How much charge puts OLi¹⁰⁺'s 1sσ level at −50?

An electron in ℝ³ has H = −½Δ − λ(8/r_A + 3/r_B) in atomic units, with A and B fixed 0.1 apart. 1sσ is the lowest level with axial angular momentum 0. We enclose the coupling λ at which its energy is −50.

Bounds are rounded outwards (lower ones down, upper ones up), and the denominator ⟨P·WP⟩ is rounded down. Gaps come from the printed bounds.

Put ξ = (r_A+r_B)/0.1, η = (r_B−r_A)/0.1 and ψ = e^(−0.5ξ)P(ξ,η). Times 2r_Ar_B, the equation becomes LP = λWP, with W = 1.1ξ + 0.5η ≥ 0.6 and
LP = −(ξ²−1)(P_ξξ − P_ξ) − 2ξ(P_ξ − 0.5P) − (1−η²)(P_ηη − 0.25P) + 2ηP_η.
L is symmetric for the weight e^(−ξ), under which ξ and η are independent, with ⟨ξ⟩ = 2, ⟨ξ²⟩ = 5, ⟨ξ³⟩ = 16, ⟨ξ⁴⟩ = 65, ⟨η²⟩ = 1/3, ⟨η⁴⟩ = 1/5, ⟨η⁶⟩ = 1/7 and ⟨η⁸⟩ = 1/9.

λ is the lowest eigenvalue of this problem, and Temple's bound needs a floor ρ under the second. The values of 1/λ are the eigenvalues of the attraction relative to −½Δ + 50. For one charge Z they are (1/10)Z times 1 (once), 1/2, 1/3, …, from hydrogen's levels at m = 0. By Weyl's inequality, the sum's second is at most A's second plus B's first. So 1/λ₂ ≤ (4/5)(1/2) + (3/10)(1), and ρ = 10/7 will do. Adding the two top ones already gives λ ≥ 10/11.

L acts as
L(1) = 0.25 + ξ − 0.25η²,
L(η) = 2.25η + ξη − 0.25η³,
L(η²) = −2 + 6.25η² + ξη² − 0.25η⁴,
L(ξ) = −1 − 1.75ξ + 2ξ² − 0.25ξη²,
so P = 51 + ξ + 13η + 3η² has LP = 5.75 + 49.25ξ + 29.25η + 2ξ² + 13ξη + 6η² + 2.75ξη² − 3.25η³ − 0.75η⁴ and WP = 56.1ξ + 25.5η + 1.1ξ² + 14.8ξη + 6.5η² + 3.3ξη² + 1.5η³.
Then ⟨P·LP⟩/⟨P·WP⟩ ≈ 6664.429/6901.560, the mean, is between 0.96564 and 0.96565, so λ ≤ 0.96565. The residual f = LP − 0.97WP is
5.75 − 5.167ξ + 4.515η + 0.933ξ² − 1.356ξη − 0.305η² − 0.451ξη² − 4.705η³ − 0.75η⁴.
Averaged over η, f² is about 31.775 − 59.927ξ + 39.165ξ² − 9.9221ξ³ + 0.87049ξ⁴, and its exact coefficients give ⟨f²⟩ ≤ 5.58. The variance is at most ⟨f²/W⟩/⟨P·WP⟩, and W ≥ 0.6 puts that under 5.58/(0.6×6901.560) ≤ 0.00135. Temple's bound, mean − variance/(ρ − mean), is λ ≥ 0.96564 − 0.00135/(10/7 − 0.96565) ≥ 0.9627.

Goerisch's device recovers what W ≥ 0.6 wastes: for any polynomial w, ⟨f²/W⟩ ≤ 2⟨fw⟩ − ⟨Ww²⟩ + ⟨(f−Ww)²⟩/0.6. From 9.30 at w = 0, the best w of degrees (0,1) in ξ and η gives 7.81 (λ ≥ 0.96319), (1,2) gives 4.01 (λ ≥ 0.96438), (1,4) gives 3.57 (λ ≥ 0.96452), (2,6) gives 2.12 (λ ≥ 0.96497) and (4,8) gives 1.53 (λ ≥ 0.96516).

At w = 0, dropping any term but the 51 from 51 + ξ + 13η + 3η² leaves [0.842, 0.984] without 13η, [0.945, 0.967] without 3η² and [0.9584, 0.9661] without ξ.

Lehmann's method maximizes Temple's bound over all P of given degrees in ξ and η, still with ρ = 10/7. The small w has the same degrees as P, and the large w, which the gap refers to, one more in ξ and two more in η. Each row raises whichever degree turns out to help more.
degrees | λ ≥ (small w) | λ ≥ (large w) | λ ≤ | gap/λ | time
(0,0) | 0.836 | 0.925 | 0.985 | 6.2% | 3 ms
(0,1) | 0.9449 | 0.9580 | 0.9669 | 0.92% | 5 ms
(0,2) | 0.9610 | 0.9637 | 0.9661 | 0.25% | 7 ms
(1,2) | 0.96446 | 0.96505 | 0.96560 | 0.057% | 20 ms
(2,2) | 0.96507 | 0.96534 | 0.96556 | 0.023% | 40 ms
(2,3) | 0.96532 | 0.96542 | 0.96556 | 0.014% | 30 ms
(3,3) | 0.965472 | 0.965505 | 0.965545 | 0.0041% | 60 ms
(4,3) | 0.965517 | 0.965529 | 0.965544 | 0.0016% | 90 ms
(5,3) | 0.9655318 | 0.9655372 | 0.9655434 | 0.00064% | 0.1 s

By scaling, charges 8 and 3 at the distance 0.1λ have the energy (−50)/λ². By the virial theorem, distance times energy falls as they part, so OLi¹⁰⁺ at 0.1 has 1sσ below (−50)/0.965544 ≤ −51.78.